Partition function of an Ising spin glass on a prism over a 5-gon

Spins σ = ±1 on sites a to j have H = −ΣJσσ′ over 15 bonds.
J = 1: ae, bc, ch, de, di, gh, hi
J = −1: ab, af, bg, cd, ej, fg, fj, ij
Bound ln Z at kT = 1.

Bounds are rounded outwards (lower ones down, upper ones up), and the gaps between them come from the printed numbers.

As a trial state, keep only the tree ab, ae, bg, cd, de, di, fg, gh, ij. Correlations multiply along it, with t = tanh(1) = 0.7616, so the other bonds' J⟨σσ⟩ are: af via bg, t³; bc via aed, t⁴; ch via deabg, −t⁶; ej via di, t³; fj via gbaedi, −t⁷; hi via gbaed, t⁶. Gibbs–Bogoliubov adds (2t³ + t⁴ − t⁷)/T to 10 ln 2 + 9 ln cosh(1), so ln Z ≥ 11.906. Retuning the tree's correlations gives 12.317, with de moving most, to 0.97.

If a random tree contains each bond with probability ρ, then H is the mean of tree models with couplings J/ρ, and convexity bounds ln Z from above. With the two trees
ae, bc, bg, cd, ch, de, ej, fj, hi
ab, ae, af, cd, di, fg, gh, hi, ij
equally likely, ln Z ≤ 10 ln 2 + 6 ln cosh(2) + 3 ln cosh(1) ≤ 16.183. Over all 1,805 spanning trees, ρ is the effective resistance: 11/19 on af, bg, ch, di, ej; 58/95 on ab, ae, bc, cd, de, fg, fj, gh, hi, ij. That gives 16.010.

Any n sites can hold Σρ ≤ n − 1, and within that limit the best ρ evens out |J|/ρ. The densest part is the whole graph, with Σ|J| = 15 for nine tree bonds. So ln Z ≤ 10 ln 2 + 9 ln cosh(5/3) ≤ 16.009, whatever the signs.

Splitting Z by the relative signs of some spins merges them into one, which feels the sum of their fields. Each line bounds one branch's ln Z with its own best ρ, after any constant ΣJσσ′/T among the merged spins.
a = j: field −b − 2f − i; 9 ln 2 + ln cosh(2) + 6 ln cosh(5/3) + ln cosh(1) ≤ 14.0486
a = −j: field −b + 2e + i; 9 ln 2 + ln cosh(2) + 6 ln cosh(5/3) + ln cosh(1) ≤ 14.0486
a = j = d: field −b − c + e − 2f; 8 ln 2 + ln cosh(2) + 4 ln cosh(7/4) + 2 ln cosh(1) ≤ 12.085
a = j = −d: field −b + c − e − 2f − 2i; 8 ln 2 + 6 ln cosh(2) + ln cosh(1) ≤ 13.929
a = −j = d: field −b − c + 3e + 2i; 8 ln 2 + ln cosh(3) + ln cosh(2) + 4 ln cosh(7/4) + ln cosh(1) ≤ 13.960
a = −j = −d: field −b + c + e; 8 ln 2 + 4 ln cosh(3/2) + 3 ln cosh(1) ≤ 10.269
a = j = d = h: field −b + e − 2f + g + i; 7 ln 2 + 3 ln cosh(2) + 3 ln cosh(1) ≤ 10.129
a = j = d = −h: field −b − 2c + e − 2f − g − i; 7 ln 2 + 4 ln cosh(9/4) + 2 ln cosh(1) ≤ 11.992
a = j = −d = h: field −b + 2c − e − 2f + g − i; 7 ln 2 + 4 ln cosh(9/4) + 2 ln cosh(1) ≤ 11.992
a = j = −d = −h: field −b − e − 2f − g − 3i; 7 ln 2 + ln cosh(3) + 3 ln cosh(2) + 2 ln cosh(1) ≤ 12.004
a = −j = d = h: field −b + 3e + g + 3i; 7 ln 2 + 2 ln cosh(3) + 2 ln cosh(3/2) + 2 ln cosh(1) ≤ 12.050
a = −j = d = −h: field −b − 2c + 3e − g + i; 7 ln 2 + ln cosh(3) + 3 ln cosh(2) + 2 ln cosh(1) ≤ 12.004
a = −j = −d = h: field −b + 2c + e + g + i; 7 ln 2 + 3 ln cosh(2) + 3 ln cosh(1) ≤ 10.129
a = −j = −d = −h: field −b + e − g − i; 7 ln 2 + 2 ln cosh(3/2) + 4 ln cosh(1) ≤ 8.299
The table sums Z over these branches and those of further splits, giving each its own retuned tree for the lower bound. The spins are picked greedily for the upper bound, in an untimed search. Gaps are relative to ln Z − 10 ln 2, which by enumeration is 5.742.
spins merged | ln Z ≥ | ln Z ≤ | gap | time
aj | 12.376 | 14.742 | 41% | 0.08 s
ajd | 12.559 | 14.725 | 38% | 0.1 s
ajdh | 12.649 | 13.682 | 18% | 0.2 s
ajdhb | 12.672 | 12.736 | 1.1% | 0.1 s
ajdhbf | 12.672 | 12.673 | 0.017% | 0.07 s

Of five rings of 4 bonds, aejf, bchg and cdih are frustrated; of two rings of 5 bonds, fghij is frustrated. Enumeration gives the levels −11 (×2), −9 (×16), −7 (×48), −5 (×90), … and ln Z = 12.673. Bethe's choice ρ = 1 gives 13.438, which the bounds already show to be too high. At other temperatures, without branching, ln Z is bounded as follows.
T | tree ≥ | exact | reweighted ≤
4 | 7.21 | 7.39 | 7.70
2 | 8.18 | 8.66 | 9.76
1/2 | 22.78 | 22.84 | 30.71
1/4 | 44.69 | 44.70 | 60.70